Three Coulomb attractions of strengths 1, 4 and 4 between masses 1, 12 and 12

In the 3D continuum (ħ = 1), three particles with masses 1, 12 and 12 have
H = p₁²/2 + p₂²/24 + p₃²/24 − 1/r₁₂ − 4/r₁₃ − 4/r₂₃.
E is the bottom of the spectrum at zero total momentum, with no exchange symmetry imposed.

Final and intermediate bounds are rounded outwards (lower ones down, upper ones up), with their coefficients rounded in the safe direction and the minima after the result to the nearest. Gaps come from the printed bounds.

1. Pairs. If the momentum k is conjugate to a separation r, then ak² − g/r is a hydrogen atom, so at least −g²/(4a). A sum of such terms is at least the sum of their minima. If each particle splits its kinetic energy equally among its pairs, they get a = 13/48, 13/48, 1/24, and E ≥ −(1/(13/48) + 16/(13/48) + 16/(1/24))/4 = −1452/13 ≥ −111.70.

2. Pairs at zero total momentum. Each of these momenta is conjugate to its pair's separation, and is squared using p₁ + p₂ + p₃ = 0:
k₁₂ = p₁, k₁₂² = p₁²
k₁₃ = 0.98p₁ − p₃/50, k₁₃² = 0.98p₁² − 0.0196p₂² + p₃²/50
k₂₃ = 0.6p₂ − 0.4p₃, k₂₃² = −0.24p₁² + 0.6p₂² + 0.4p₃²
The kinetic energy is at least 0.107k₁₂² + 0.421k₁₃² + 0.0831k₂₃², term by term:
p₁²: 0.107 + 0.98·0.421 − 0.24·0.0831 ≤ 1/2
p₂²: −0.0196·0.421 + 0.6·0.0831 ≤ 1/24
p₃²: 0.02·0.421 + 0.4·0.0831 ≤ 1/24
So E ≥ −(1/0.107 + 16/0.421 + 16/0.0831)/4 ≥ −59.98.

3. Local energy. The positive ψ = exp(−12r₁₂/13 − 48r₁₃/13 − 24r₂₃) cancels every 1/r, and by Barta's inequality E is at least the least value of
Hψ/ψ = −6/13 − 96/13 − 48 − (576/169)·cos θ₁ − (24/13)·cos θ₂ − (96/13)·cos θ₃,
where θᵢ is the triangle's angle at i. With unit vectors eᵢ along the opposite sides, taken round the triangle, Σ wᵢ cos θᵢ = w₁w₂w₃(Σ 1/wᵢ² − |Σ eᵢ/wᵢ|²)/2. Here that vector's length is at least 13/24 − 13/96 − 169/576 ≥ 0, so the cosine terms are largest on a line with particle 2 in the middle, where they give 96/13 + 576/169 − 24/13 = 1512/169. So E ≥ −64.80.

4. A trial state. Any state's mean energy bounds E from above. Put r₁₂ = x + y, r₁₃ = x + z, r₂₃ = y + z, with volume r₁₂r₁₃r₂₃ dx dy dz. For the weight exp(−αx − βy − γz), let Π = αβγ. In units of 1/Π³, the overlap (the integral of 1) is 2(α + β + γ)(αβ + αγ + βγ) − 4Π, and the integral of 1/r₁₂ is 2α²β² + (α + β + γ)Π. By parts, ψ = e^(−F) has ⟨p²⟩ = ⟨∇²F⟩/2. Take ψ = exp(−r₁₂/2 − r₁₃/2 − 5r₂₃).
ψ² has (α, β, γ) = (2, 11, 11), Π = 242 and overlap 2·24·165 − 4·242 = 6952. 1/r₁₂ gives 2·22² + 5808 = 6776, 1/r₁₃ gives 2·22² + 5808 = 6776 and 1/r₂₃ gives 2·121² + 5808 = 35090.
Then p₁² gives (1/2)·6776 + (1/2)·6776 = 6776, p₂² gives (1/2)·6776 + 5·35090 = 178838 and p₃² gives (1/2)·6776 + 5·35090 = 178838. The kinetic energy is (1/2)·6776 + (1/24)·178838 + (1/24)·178838 = 109747/6 and the net attraction is 6776 + 4·6776 + 4·35090 = 174240.
Multiplying the exponents by λ gives ⟨H⟩ ≤ 2.6311λ² − 25.063λ. At λ ≈ 4.763, E ≤ −25.063²/(4·2.6311) ≤ −59.68.

Result: −59.98 ≤ E ≤ −59.68. Relative to the trial state's total binding, 59.68, the gaps are 87.2% (equal shares), 0.50% (tuned shares) and 8.6% (local energy). A large basis gives −59.75 (uncertified), 0.23 above the lower bound and 0.07 below the upper.

Since ⟨k²⟩ ≥ ⟨1/r⟩², step 2 also shows that the true ground state has Σ a(⟨1/r⟩ − g/(2a))² ≤ 59.98 − 59.68 = 0.3. Hence
⟨1/r₁₂⟩ lies within √(0.3/0.107) of 1/(2·0.107), so between 2.99 and 6.35; the trial state has 4.64.
⟨1/r₁₃⟩ lies within √(0.3/0.421) of 4/(2·0.421), so between 3.90 and 5.60; the trial state has 4.64.
⟨1/r₂₃⟩ lies within √(0.3/0.0831) of 4/(2·0.0831), so between 22.1 and 26.0; the trial state has 24.0.

Second case. Three particles with masses 1, 12 and 12 have
H = p₁²/2 + p₂²/24 + p₃²/24 − 1/r₁₂ − 6/r₁₃ − 4/r₂₃.

1. Pairs. If each particle splits its kinetic energy equally among its pairs, they get a = 13/48, 13/48, 1/24, and E ≥ −(1/(13/48) + 36/(13/48) + 16/(1/24))/4 = −1692/13 ≥ −130.16.

2. Pairs at zero total momentum.
k₁₂ = 0.96p₁ − p₂/25, k₁₂² = 0.96p₁² + p₂²/25 − 0.0384p₃²
k₁₃ = 0.97p₁ − 0.03p₃, k₁₃² = 0.97p₁² − 0.0291p₂² + 0.03p₃²
k₂₃ = 5p₂/8 − 3p₃/8, k₂₃² = −15p₁²/64 + 5p₂²/8 + 3p₃²/8
The kinetic energy is at least 0.0801k₁₂² + 0.456k₁₃² + 0.0827k₂₃², term by term:
p₁²: 0.96·0.0801 + 0.97·0.456 − (15/64)·0.0827 ≤ 1/2
p₂²: 0.04·0.0801 − 0.0291·0.456 + (5/8)·0.0827 ≤ 1/24
p₃²: −0.0384·0.0801 + 0.03·0.456 + (3/8)·0.0827 ≤ 1/24
So E ≥ −(1/0.0801 + 36/0.456 + 16/0.0827)/4 ≥ −71.23.

3. Local energy. The positive ψ = exp(−12r₁₂/13 − 72r₁₃/13 − 24r₂₃) cancels every 1/r, and by Barta's inequality E is at least the least value of
Hψ/ψ = −6/13 − 216/13 − 48 − (864/169)·cos θ₁ − (24/13)·cos θ₂ − (144/13)·cos θ₃,
where θᵢ is the triangle's angle at i. With unit vectors eᵢ along the opposite sides, taken round the triangle, Σ wᵢ cos θᵢ = w₁w₂w₃(Σ 1/wᵢ² − |Σ eᵢ/wᵢ|²)/2. Here that vector's length is at least 13/24 − 13/144 − 169/864 ≥ 0, so the cosine terms are largest on a line with particle 2 in the middle, where they give 144/13 + 864/169 − 24/13 = 2424/169. So E ≥ −79.43.

4. A trial state. Take ψ = exp(−r₁₂/2 − r₁₃ − 11r₂₃/2).
ψ² has (α, β, γ) = (3, 12, 13), Π = 468 and overlap 2·28·231 − 4·468 = 11064. 1/r₁₂ gives 2·36² + 13104 = 15696, 1/r₁₃ gives 2·39² + 13104 = 16146 and 1/r₂₃ gives 2·156² + 13104 = 61776.
Then p₁² gives (1/2)·15696 + 16146 = 23994, p₂² gives (1/2)·15696 + (11/2)·61776 = 347616 and p₃² gives 16146 + (11/2)·61776 = 355914. The kinetic energy is (1/2)·23994 + (1/24)·347616 + (1/24)·355914 = 165243/4 and the net attraction is 15696 + 6·16146 + 4·61776 = 359676.
Multiplying the exponents by λ gives ⟨H⟩ ≤ 3.7338λ² − 32.508λ. At λ ≈ 4.353, E ≤ −32.508²/(4·3.7338) ≤ −70.75.

Result: −71.23 ≤ E ≤ −70.75. Relative to the trial state's total binding, 70.75, the gaps are 84.0% (equal shares), 0.68% (tuned shares) and 12.3% (local energy). A large basis gives −70.82 (uncertified).

In the trial state at λ = 4.353, ⟨p₁²⟩ ≈ 41.093, ⟨p₂²⟩ ≈ 595.34 and ⟨p₃²⟩ ≈ 609.55. The pair terms of step 2 then average:
12: 0.0801·39.856 − 6.1754 ≈ −2.98, against the minimum −3.12
13: 0.456·40.822 − 6·6.3525 ≈ −19.50, against the minimum −19.74
23: 0.0827·591.04 − 4·24.305 ≈ −48.34, against the minimum −48.37